Relaxation rate of a birth–death process with division

A count n = 0, 1, 2, … rises by one at rate b(n) = 3 + 2n (inflow + division) and falls by one at rate d(n) = n(n − 1) + 8 min(n, 1) (pairwise competition + service). Bound the generator's gap Δ, with no cut-off on n.

Bounds are rounded outwards (lower ones down, upper ones up), and the constant B in Hardy's inequality is rounded up. Percentages come from the printed bounds.

For any observable f, the differences f(n+1) − f(n) decay under a tridiagonal matrix whose row n is −d(n), a(n) = b(n) + d(n+1), −b(n+1). Constants drop out, so its lowest level is Δ. A positive trial vector with successive ratios v(n) gives Chen's Barta-type bound Δ ≥ inf κ(n), κ = a(n) − d(n)/v(n−1) − b(n+1)v(n).
With v = 1, κ = 2n − 2 for n ≥ 1, and runs 6, 0, 2, 4, 6, 8, …. Its least value is at n = 1, and gives no bound.
With v = 21/20, κ = (20n² + 778n − 785)/420 for n ≥ 1, and runs 5.75, 13/420, 2.03, 247/60, 6.30, 103/12, …. Its least value is at n = 1, so Δ ≥ 13/420.

From π(n+1)/π(n) = b(n)/d(n+1), the equilibrium π runs 0.580, 0.218, 0.109, 0.054, 0.024, 0.0096, 0.0033, …, with median 0. Hardy's inequality gives Δ ≥ 1/(4B), where B is the largest product of a tail's probability and the resistance Σ1/(πb) between it and the median. From the unrounded π, the largest is 0.2020 × 1.493 for n ≥ 2. So Δ ≥ 1/(4 × 0.302) ≥ 0.827.

To force κ ≥ x, take p(n) = b(n+1)v(n) from the pivots p(n) = a(n) − x − b(n)d(n)/p(n−1):
n | b | d | a | p at x = 3.19, rounded down | at 3.21, up
0 | 3 | 0 | 11 | 7.81 | 7.79
1 | 5 | 8 | 15 | 6.68 | 6.66
2 | 7 | 10 | 21 | 7.33 | 7.28
3 | 9 | 14 | 29 | 8.62 | 8.49
4 | 11 | 20 | 39 | 10.2 | 9.88
5 | 13 | 28 | 51 | 12.1 | 11
6 | 15 | 38 | 65 | 14.7 | 9.98
7 | 17 | 50 | 81 | 19.9 | −7.38
8 | 19 | 64 | 99 | – | –
As p(7) ≥ b(8), continue with v = 1. Then κ(8 + j) − 3.19 ≥ 2j + 10.81 ≥ 0, so Δ ≥ 3.19. The pivot −7.38 shows that a finite block has a level at or below 3.21, so Δ ≤ 3.21.

The same two tests, with x optimized:
pivots kept | tail v | Δ ≥ | Δ ≤ | width over the best upper bound | seconds
2 | 21/20 | 2.02 | 6.37 | 136% | 0.02
3 | 1 | 2.68 | 4.55 | 58% | 0.02
5 | 1 | 3.08 | 3.42 | 11% | 0.02
7 | 1 | 3.1904 | 3.222 | 0.99% | 0.02
9 | 1 | 3.19874 | 3.2005 | 0.055% | 0.03
10 | 1 | 3.19905 | 3.19941 | 0.011% | 0.03
12 | 1 | 3.19912 | 3.19914 | <0.001% | 0.03

So 3.19912 ≤ Δ ≤ 3.19914, a width of under 0.001% of the upper bound. Hardy reaches 26% of that bound, and v = 21/20 reaches 0.97%. The test function n has ⟨b⟩/Var n ≈ 4.55/1.37, about 1.04 times that bound (uncertified).